Exactly solvable pieces for the SU(3) Heisenberg model on a modulated square lattice, J = (2/3, 1, 1, 1/4)

SU(3) spins, each with three colours, sit on an infinite square lattice with a periodic pattern of couplings. Its 2D cell has eight sites (A1, A2, B1, B2, C1, C2, D1, D2), and C2(0,−1) is C2 shifted by (0,−1) cells. Each cell's 16 bonds form four symmetry classes:
class 1, J₁ = 2/3: A1–B1, A1–B2, A2–B1, A2–B2 (making squares)
class 2, J₂ = 1: A1–C1, A1–C2(0,−1), A2–C1(−1,0), A2–C2(−1,−1) (making squares)
class 3, J₃ = 1: B1–D1, B1–D2, B2–D1(−1,−1), B2–D2(0,−1) (making chains)
class 4, J₄ = 1/4: C1–D1, C1–D2(1,0), C2–D1, C2–D2 (making chains)
H = Σ J Pᵢⱼ counts each bond once, and Pᵢⱼ swaps two sites' colours. Bound the ground-state energy per site, e.

Decimal bounds are rounded outwards (lower ones down, upper ones up). Gaps and percentages come from the printed numbers.

Let pₖ be the mean of ⟨P⟩ over class k. The classes have 1/2, 1/2, 1/2 and 1/2 bonds per site, so e = (1/3)p₁ + (1/2)p₂ + (1/2)p₃ + (1/8)p₄. An operator inequality on a small piece, averaged over its symmetry copies, constrains p₁, p₂, p₃ and p₄ in any state. Minimizing e under such constraints gives a lower bound. A piece's sites are numbered as listed. The sum C of all swaps within a set equals Σ (column − row) over the boxes of its Young diagram, which has at most three rows, and subsets' diagrams combine by the Littlewood–Richardson rule. Diagrams are given by row lengths, in the order of the C terms.

Single bonds allow −1 ≤ p₁, p₂, p₃, p₄ ≤ 1, so e ≥ −35/24, with the optimum p = (−1, −1, −1, −1).

Stars.
(a) On the three-arm star {A1, B1, C1, C2(0,−1)}, P₁₂+P₁₃+P₁₄ = C(1…4) − C(2…4) has minimum −2, at [2,1,1] [2,1] (C = −2, 0), and next −1, at [3,1] [3] (C = 2, 3). Its bonds 1–2 (class 1) and 1–3, 1–4 (class 2) give p₁ + 2p₂ ≥ −2, which the last optimum's −3 violates.
(b) The three-arm star {B1, A1, D1, D2} has the levels of (a). Its bonds 1–2 (class 1) and 1–3, 1–4 (class 3) give p₁ + 2p₃ ≥ −2, which the last optimum's −3 violates.
(c) The three-arm star {C1, A1, D1, A2(1,0)} has the levels of (a). Its bonds 1–2, 1–4 (class 2) and 1–3 (class 4) give 2p₂ + p₄ ≥ −2, which the last optimum's −3 violates.
By p₃ ≥ −1, (a), (b) and (c), e = (1/12)p₃ + (1/8)(p₁ + 2p₂) + (5/24)(p₁ + 2p₃) + (1/8)(2p₂ + p₄) ≥ −1/12 − 1/4 − 5/12 − 1/4 = −1, now at p = (0, −1, −1, 0).

Complete multipartite pieces.
(d) On the square {A1, A2(1,0), C1, C2(0,−1)} (opposite corners first), P₁₃+P₁₄+P₂₃+P₂₄ = C(1…4) − C(3,4) − C(1,2) has minimum −2, at [2,1,1] [2] [1,1] (C = −2, 1, −1) and [2,2] [2] [2] (C = 0, 1, 1), up to swapping like groups of sites, and next 0, for example at [2,1,1] [1,1] [1,1] (C = −2, −1, −1). Its four bonds of class 2 give 4p₂ ≥ −2, which the last optimum's −4 violates.
The new optimum also rests on pieces of an earlier kind.
(e) The three-arm star {D1, B1, C1, B2(1,1)} has the levels of (a). Its bonds 1–2, 1–4 (class 3) and 1–3 (class 4) give 2p₃ + p₄ ≥ −2, which the last optimum's −2 just meets.
(f) On the four-arm star {B1, A1, A2, D1, D2}, P₁₂+P₁₃+P₁₄+P₁₅ = C(1…5) − C(2…5) has minimum −2, at [2,2,1] [2,2] (C = −2, 0) and [3,1,1] [3,1] (C = 0, 2), and next −1, at [4,1] [4] (C = 5, 6). Its bonds 1–2, 1–3 (class 1) and 1–4, 1–5 (class 3) give 2p₁ + 2p₃ ≥ −2, which the last optimum's −2 just meets.
(g) The four-arm star {D1, B1, C1, C2, B2(1,1)} has the levels of (f). Its bonds 1–2, 1–5 (class 3) and 1–3, 1–4 (class 4) give 2p₃ + 2p₄ ≥ −2, which the last optimum's −2 just meets.
By (e), (f), (g) and (d), e = (1/24)(2p₃ + p₄) + (1/6)(2p₁ + 2p₃) + (1/24)(2p₃ + 2p₄) + (1/8)(4p₂) ≥ −1/12 − 1/3 − 1/12 − 1/4 = −3/4, now at p = (0, −1/2, −1, 0).

Trial states give upper bounds.
A group of n sites, antisymmetrized in n colours, has P = −1 inside. Between groups of n and m sites with s colours in common, ⟨P⟩ = s/(nm).
Colour {A1, C1} with 1,2, {A2, C2(−1,−1)} with 1,2, {B1, D1} with 2,3, {B2, D2(0,−1)} with 1,3, {D2, B2(0,1)} with 1,3, {A1(0,1), C1(0,1)} with 2,3, {A2(0,1), C2(−1,0)} with 2,3 and {B1(0,1), D1(0,1)} with 1,2, and repeat by (1,1) and (1,−1). Then p₁ = 1/4, p₂ = (4 × (−1) + 4 × 1/4)/8 = −3/8, p₃ = (4 × (−1) + 4 × 1/4)/8 = −3/8 and p₄ = 1/4, so e ≤ −25/96 < −0.2604.
Colour {A1, C1, C2(0,−1)} with 1,2,3, {A2, B2} with 1,2 and {B1, D1, D2} with 1,2,3, and repeat in every cell. Then p₁ = (−1 + 3 × 1/3)/4 = 0, p₂ = (2 × (−1) + 2 × 1/3)/4 = −1/3, p₃ = (2 × (−1) + 2 × 1/3)/4 = −1/3 and p₄ = 1/3, so e ≤ −7/24 < −0.2916.
Random colours have e = 35/72, and the second state gains 7/9 on that.

Each row keeps the pieces above it, except in the last column. Gaps run from the exact fractions above to the −7/24 of the second state, relative to that gain.
pieces added | inequalities kept for these pieces (the strongest for each left side) | e ≥ | gap | e ≥ from these and single bonds
single bonds | 8 | −1.4584 | 150% | −1.4584
stars | 16 | −1.0000 | 91% | −1.0000
complete multipartite pieces | 4 | −0.7500 | 59% | −0.9167
The last column also rests on:
  4p₁ ≥ −2, from equal weights on the square {A1, A2, B1, B2} (opposite corners first)
  p₁ + p₂ + p₃ + p₄ ≥ −2, from equal weights on the square {A1, D1, B1, C1} (opposite corners first)
  for complete multipartite pieces, e = (3/8)p₃ + (5/96)(4p₁) + (1/8)(p₁ + p₂ + p₃ + p₄) + (3/32)(4p₂) ≥ −3/8 − 5/48 − 1/4 − 3/16 = −11/12
Of the inequalities kept in all rows together, eleven aren't printed above, as no bound in the table needs them.

So −0.7500 ≤ e ≤ −0.2916. The second state leaves slack 5/3 in (e), 4/3 in (f), 2 in (g) and 2/3 in (d). Multiplied by 1/24, 1/6, 1/24 and 1/8, that is 15%, 48%, 18% and 18% of the gap of 11/24 (99% in all, owing to rounding). With e ≤ −7/24, single bonds and the lettered inequalities force −0.500 ≤ p₂ ≤ 0.417; p₃ ≤ 0.834.

With unweighted pieces alone, the bound depends on the number of colours as follows:
colours | inequalities that decide | e ≥
2 | 2p₃ ≥ −1 (two-arm star); p₁ + 2p₂ ≥ −1 (three-arm star); p₁ + 2p₃ ≥ −1 (three-arm star); 2p₂ + p₄ ≥ −1 (three-arm star) | −1/2
3 | 2p₃ + p₄ ≥ −2 (three-arm star); 2p₁ + 2p₃ ≥ −2 (four-arm star); 2p₃ + 2p₄ ≥ −2 (four-arm star); 4p₂ ≥ −2 (square) | −3/4
4 | p₂ ≥ −1 (bond); p₃ ≥ −1 (bond); 2p₁ + 2p₂ ≥ −3 (four-arm star); 2p₂ + 2p₄ ≥ −3 (four-arm star) | −59/48
5, 6 or 8 | p₁ ≥ −1 (bond); p₂ ≥ −1 (bond); p₃ ≥ −1 (bond); p₄ ≥ −1 (bond) | −35/24